Five strictly correlated electrons in an exponential cloud with a Gaussian core

In continuous three-dimensional space, five electrons have a density ρ that is the sum of a part ∝ exp(−r²), holding 0.5, and a part ∝ exp(−2r/3), holding 4.5. Pairs at distance d repel with w = 1/d. V is the least mean repulsion of any plan, a joint distribution of the 5 positions with density ρ.

Bounds on V are rounded outwards (lower ones down, upper ones up), and percentages come from the printed numbers. Each ⟨1/r⟩_k is rounded up.

A simple plan puts electron k in the k-th concentric shell of unit charge, in a random direction. By Newton's theorem it sees the inner ones as central charges, so V ≤ Σ(k − 1)⟨1/r⟩_k ≤ 1·0.421 + 2·0.274 + 3·0.195 + 4·0.126 ≤ 2.06.

Upper bounds. The mean number N(r) within r is 1, 2, … at r = 1.80, 3.06, 4.36, 6.17. Cut ρ into 2000 thin shells of equal weight, deal them into 400 equally likely configurations, optimize each one's angles and rotate it at random. Placing electrons at N(r) = t, 1 + t, 2 + t, … for 0 < t < 1 gives V ≤ 1.687153, the zigzag t, 2 − t, 2 + t, 4 − t, 4 + t gives 1.660380, and annealing the deal gives 1.658368 (4 s).

Lower bounds. Suppose w ≥ g = u(r) + u(r′) + Σ_{l≤L} K_l(r, r′) P_l(cos θ) at all radii and mutual angles θ, where each kernel K_l is positive semidefinite. Summed over all pairs and self-pairs, its term is a sum of squared multipole moments, which average at least those of ρ (zero for l > 0). So V ≥ 4∫ρu + ½∬ρρK₀ − ½Σ∫ρK_l(r, r). A semidefinite program finds g in 18 radial splines, and interval arithmetic checks it everywhere, lowering it slightly where needed. Gaps to the best plan are relative to its repulsion:
L | unknowns | V ≥ | gap | time | g at r = r′ = 3.7
0 | 171 | 1.417433 | 15% | 6 s | 0.135
1 | 342 | 1.658116 | 0.015% | 8 s | 0.187 + 0.065 cos θ
2 | 513 | 1.658130 | 0.014% | 11 s | 0.188 + 0.066 cos θ + 0.001 P₂
3 | 684 | no gain | 0.014% | 10 s | 0.187 + 0.065 cos θ + 0.001 P₂
4 | 855 | 1.658134 | 0.014% | 16 s | 0.188 + 0.066 cos θ + 0.001 P₂
Terms of g under 0.0005 in size are left out.

So 1.658134 ≤ V ≤ 1.658368. What follows is uncertified.

The bound's derivative approximates the Kantorovich potential v = δV/δρ; a trap −v would balance the repulsion. The last three columns are averages over the best plan, for an electron at r and for the count within r:
r | N(r) | ρ | v − v(9.7) | r² × outward force | distance to nearest neighbour | count's variance
0.78 | 0.20 | 0.080 | 0.746 | 0.05 | 3.6 | 0.16
1.3 | 0.59 | 0.039 | 0.694 | 0.20 | 3.4 | 0.24
1.9 | 1.08 | 0.017 | 0.619 | 0.48 | 3.4 | 0.12
2.5 | 1.55 | 0.010 | 0.539 | 0.83 | 3.5 | 0.29
3.1 | 2.04 | 0.0067 | 0.461 | 1.20 | 3.8 | 0.38
3.7 | 2.51 | 0.0045 | 0.390 | 1.54 | 4.2 | 0.32
4.3 | 2.96 | 0.0030 | 0.326 | 1.85 | 4.5 | 0.31
5.1 | 3.47 | 0.0018 | 0.253 | 2.19 | 5.2 | 0.29
6 | 3.93 | 0.00097 | 0.184 | 2.51 | 5.9 | 0.26
7.3 | 4.39 | 0.00041 | 0.104 | 2.85 | 6.9 | 0.24
9.7 | 4.80 | 8.2×10⁻⁵ | 0 | 3.25 | 9.1 | 0.16

How closely the rounded series for g follow w at r = r′ = 3.7 (rounded and not yet lowered, they can slightly exceed it):
θ | w | L = 1 | L = 2 | L = 4
15° | 1.035 | 0.250 | 0.253 | 0.253
30° | 0.522 | 0.243 | 0.246 | 0.246
45° | 0.353 | 0.233 | 0.235 | 0.235
60° | 0.270 | 0.220 | 0.221 | 0.221
75° | 0.222 | 0.204 | 0.205 | 0.205
90° | 0.191 | 0.187 | 0.188 | 0.188
105° | 0.170 | 0.170 | 0.171 | 0.171
120° | 0.156 | 0.155 | 0.155 | 0.155
150° | 0.140 | 0.131 | 0.131 | 0.131
180° | 0.135 | 0.122 | 0.123 | 0.123

Each program's dual is a relaxed pair distribution. In any plan 5 + 2⟨Σ_{i<j} P_l(cos θ)⟩ is a mean square, but these distributions need to keep it nonnegative only for l ≤ L:
l | L = 1 | L = 2 | L = 4 | plan
1 | 0.5 | 0.5 | 0.4 | 0.4
2 | 0.6 | 0.6 | 0.5 | 0.5
3 | 10 | 10 | 10 | 9
4 | 7 | 6 | 6 | 6
5 | 4 | 4 | 2.9 | 2.6
6 | 6 | 6 | 6 | 6

Some of the plan's configurations, as radii and angles from the outermost, with their repulsion before rounding:
6.6 at 0°, 4.6 at 115°, 4.3 at 113°, 3.1 at 105°, 0.60 at 42°: repulsion 1.69
9.6 at 0°, 3.9 at 117°, 3.6 at 112°, 3.2 at 106°, 0.93 at 17°: repulsion 1.65
10 at 0°, 4.7 at 132°, 3.1 at 106°, 2.8 at 99°, 1.2 at 42°: repulsion 1.64
9.2 at 0°, 5.4 at 139°, 3.3 at 109°, 2.2 at 88°, 1.4 at 63°: repulsion 1.64
7.3 at 0°, 6.1 at 134°, 3.8 at 114°, 1.7 at 82°, 1.7 at 81°: repulsion 1.66